Five particles on a line with contact forces, of masses 1, 1, 3, 3 and ∞

In the 1D continuum (ħ = 1), five particles with masses 1, 1, 3, 3 and ∞ have
H = p₁²/2 + p₂²/2 + p₃²/6 + p₄²/6 − 2δ(x₁₂) − 2δ(x₁₃) − 2δ(x₁₄) + δ(x₁₅) − 2δ(x₂₃) − 2δ(x₂₄) + δ(x₂₅) − 2δ(x₃₄) − 2δ(x₃₅) − 2δ(x₄₅).
E is the bottom of the spectrum, with particle 5 fixed, with no exchange symmetry imposed. Here xᵢⱼ = xᵢ − xⱼ.

Final and intermediate bounds are rounded outwards (lower ones down, upper ones up). Percentage gaps come from the printed bounds.

1. Pairs. If the momentum k is conjugate to a separation x, the lowest level of ak² − gδ(x) is −g²/(4a). A sum of such terms is at least the sum of their minima, and repulsions can be dropped. If each particle splits its kinetic energy equally among its attractive pairs, they get a = 1/3, 5/24, 5/24, 5/24, 5/24, 1/12, 1/24, 1/24, and E ≥ −(4/(1/3) + 4·4/(5/24) + 4/(1/12) + 2·4/(1/24))/4 = −82.2.

2. Local energy. The kinks of ψ = exp(−(1/2)(2|x₁₂| + 3|x₁₃| + 3|x₁₄| − 2|x₁₅| + 3|x₂₃| + 3|x₂₄| − 2|x₂₅| + 6|x₃₄| + 12|x₃₅| + 12|x₄₅|)) cancel every δ. With the particles in a given order, ψ decays along each gap at a rate that sums the coefficients across it. Let Q = Σ (change of rate at a particle)²/(its mass). With rates in units of 1/2, Hψ/ψ = −(1/8)Q. Up to symmetry, with relative multiplicities marked ×, the orders are
12345 (×2): rates 6, 8, 20, 20; Q = 6² + 2² + 12²/3 = 88
12354 (×2): rates 6, 8, 20, 24; Q = 6² + 2² + 12²/3 + 24²/3 = 280
12534 (×2): rates 6, 8, 36, 24; Q = 6² + 2² + 12²/3 + 24²/3 = 280
13245 (×2): rates 6, 24, 20, 20; Q = 6² + 18²/3 + 4² = 160
13254 (×2): rates 6, 24, 20, 24; Q = 6² + 18²/3 + 4² + 24²/3 = 352
13425 (×2): rates 6, 24, 30, 20; Q = 6² + 18²/3 + 6²/3 + 10² = 256
13452 (×2): rates 6, 24, 30, 6; Q = 6² + 18²/3 + 6²/3 + 6² = 192
13524 (×2): rates 6, 24, 24, 24; Q = 6² + 18²/3 + 24²/3 = 336
13542: rates 6, 24, 24, 6; Q = 6² + 18²/3 + 18²/3 + 6² = 288
15234 (×2): rates 6, 30, 36, 24; Q = 6² + 6² + 12²/3 + 24²/3 = 312
15324 (×2): rates 6, 30, 24, 24; Q = 6² + 6²/3 + 24²/3 = 240
31245 (×2): rates 24, 24, 20, 20; Q = 24²/3 + 4² = 208
31254 (×2): rates 24, 24, 20, 24; Q = 24²/3 + 4² + 24²/3 = 400
31425 (×2): rates 24, 24, 30, 20; Q = 24²/3 + 6²/3 + 10² = 304
31524: rates 24, 24, 24, 24; Q = 24²/3 + 24²/3 = 384
34125 (×2): rates 24, 36, 30, 20; Q = 24²/3 + 12²/3 + 6² + 10² = 376
By Barta's inequality the worst order, 31254, gives E ≥ −(1/8)·400 = −50.

3. The same ψ as a trial state. An order's weight is its relative multiplicity (1 unless marked) over the product of its rates:
Σ weights = 2/19200 + 2/23040 + 2/41472 + 2/57600 + 2/69120 + 2/86400 + 2/25920 + 2/82944 + 1/20736 + 2/155520 + 2/103680 + 2/230400 + 2/276480 + 2/345600 + 1/331776 + 2/518400 ≤ 0.00053623,
Σ weights·Q = 176/19200 + 560/23040 + 560/41472 + 320/57600 + 704/69120 + 512/86400 + 384/25920 + 672/82944 + 288/20736 + 624/155520 + 480/103680 + 416/230400 + 800/276480 + 608/345600 + 384/331776 + 752/518400 ≥ 0.12315,
so E ≤ −(1/8)·0.12315/0.00053623 ≤ −28.70.

Result: −50 ≤ E ≤ −28.70. Relative to the trial state's total binding, 28.70, the gaps are 186% (equal shares) and 74.2% (local energy). Orders equivalent to 31254 hold 1.3% of ψ², and those equivalent to 12345, with the largest weight, hold 19.4%.

The same argument bounds each pair of fragments. Their largest Q (0 for one without attraction) add up to one of these values, each shown for one split:
2345 and 1: 21²/3 + 2² + 21²/3 = 298
1245 and 3: 18²/3 + 3² + 7² = 166
1234 and 5: 8² + 6²/3 + 6²/3 + 8² = 152
345 and 12: 18²/3 + 18²/3 + 2² + 2² = 224
245 and 13: 15²/3 + 5² + 3² + 3²/3 = 112
234 and 15: 6² + 3²/3 + 9²/3 = 66
125 and 34: 4² + 6²/3 + 6²/3 = 40
124 and 35: 5² + 5² + 12²/3 = 98
So the break-up threshold is at least −(1/8)·298 = −37.25, which is too low for −28.70 to prove binding.

Second case. Five particles with masses 3, 3, 1, 1 and ∞ have
H = p₁²/6 + p₂²/6 + p₃²/2 + p₄²/2 − 2δ(x₁₂) − δ(x₁₅) − δ(x₂₅) − 4δ(x₃₄) − δ(x₃₅) − δ(x₄₅).

1. Pairs. If each particle splits its kinetic energy equally among its attractive pairs, they get a = 1/6, 1/12, 1/12, 1/2, 1/4, 1/4, and E ≥ −(4/(1/6) + 2/(1/12) + 16/(1/2) + 2/(1/4))/4 = −22.

2. Local energy. The kinks of ψ = exp(−(3|x₁₂| + 3|x₁₅| + 3|x₂₅| + 2|x₃₄| + |x₃₅| + |x₄₅|)) cancel every δ. With rates in units of 1, Hψ/ψ = −(1/2)Q. Up to symmetry, with relative multiplicities marked ×, the orders are
12345 (×2): rates 6, 6, 9, 8; Q = 6²/3 + 3² + 1² = 22
12354 (×2): rates 6, 6, 9, 3; Q = 6²/3 + 3² + 3² = 30
12534 (×2): rates 6, 6, 2, 3; Q = 6²/3 + 1² + 3² = 22
13245 (×2): rates 6, 9, 9, 8; Q = 6²/3 + 3² + 1² = 22
13254 (×2): rates 6, 9, 9, 3; Q = 6²/3 + 3² + 3² = 30
13425 (×2): rates 6, 9, 8, 8; Q = 6²/3 + 3² + 1² = 22
13452 (×2): rates 6, 9, 8, 6; Q = 6²/3 + 3² + 1² + 6²/3 = 34
13524 (×2): rates 6, 9, 9, 3; Q = 6²/3 + 3² + 6²/3 + 3² = 42
13542: rates 6, 9, 9, 6; Q = 6²/3 + 3² + 3² + 6²/3 = 42
15234 (×2): rates 6, 8, 2, 3; Q = 6²/3 + 6²/3 + 1² + 3² = 34
15324 (×2): rates 6, 8, 9, 3; Q = 6²/3 + 1² + 6²/3 + 3² = 34
31245 (×2): rates 3, 9, 9, 8; Q = 3² + 6²/3 + 1² = 22
31254 (×2): rates 3, 9, 9, 3; Q = 3² + 6²/3 + 3² = 30
31425 (×2): rates 3, 9, 8, 8; Q = 3² + 6²/3 + 1² = 22
31524: rates 3, 9, 9, 3; Q = 3² + 6²/3 + 6²/3 + 3² = 42
34125 (×2): rates 3, 2, 8, 8; Q = 3² + 1² + 6²/3 = 22
By Barta's inequality a worst order, 13524, gives E ≥ −(1/2)·42 = −21.

3. The same ψ as a trial state.
Σ weights = 2/2592 + 2/972 + 2/216 + 2/3888 + 2/1458 + 2/3456 + 2/2592 + 2/1458 + 1/2916 + 2/288 + 2/1296 + 2/1944 + 2/729 + 2/1728 + 1/729 + 2/384 = 1/27 ≤ 0.037038,
Σ weights·Q = 44/2592 + 60/972 + 44/216 + 44/3888 + 60/1458 + 44/3456 + 68/2592 + 84/1458 + 42/2916 + 68/288 + 68/1296 + 44/1944 + 60/729 + 44/1728 + 42/729 + 44/384 = 28/27 ≥ 1.0370,
so E ≤ −(1/2)·1.0370/0.037038 ≤ −13.99.

Result: −21 ≤ E ≤ −13.99. Relative to the trial state's total binding, 13.99, the gaps are 57.3% (equal shares) and 50.1% (local energy). Orders equivalent to 13524 hold 3.7% of ψ², and those equivalent to 12534, with the largest weight, hold 25.0%.

The same argument bounds each pair of fragments. Their largest Q add up to one of these values, each shown for one split:
2345 and 1: 3²/3 + 3² + 3² = 21
1245 and 3: 6²/3 + 1² + 6²/3 = 25
1234 and 5: 3²/3 + 3²/3 + 2² + 2² = 14
345 and 12: 3² + 3² + 3²/3 + 3²/3 = 24
245 and 13: 3²/3 + 1² = 4
234 and 15: 2² + 2² + 3²/3 = 11
125 and 34: 6²/3 + 6²/3 + 2² + 2² = 32
124 and 35: 3²/3 + 3²/3 + 1² = 7
So the break-up threshold is at least −(1/2)·32 = −16, which is too low for −13.99 to prove binding.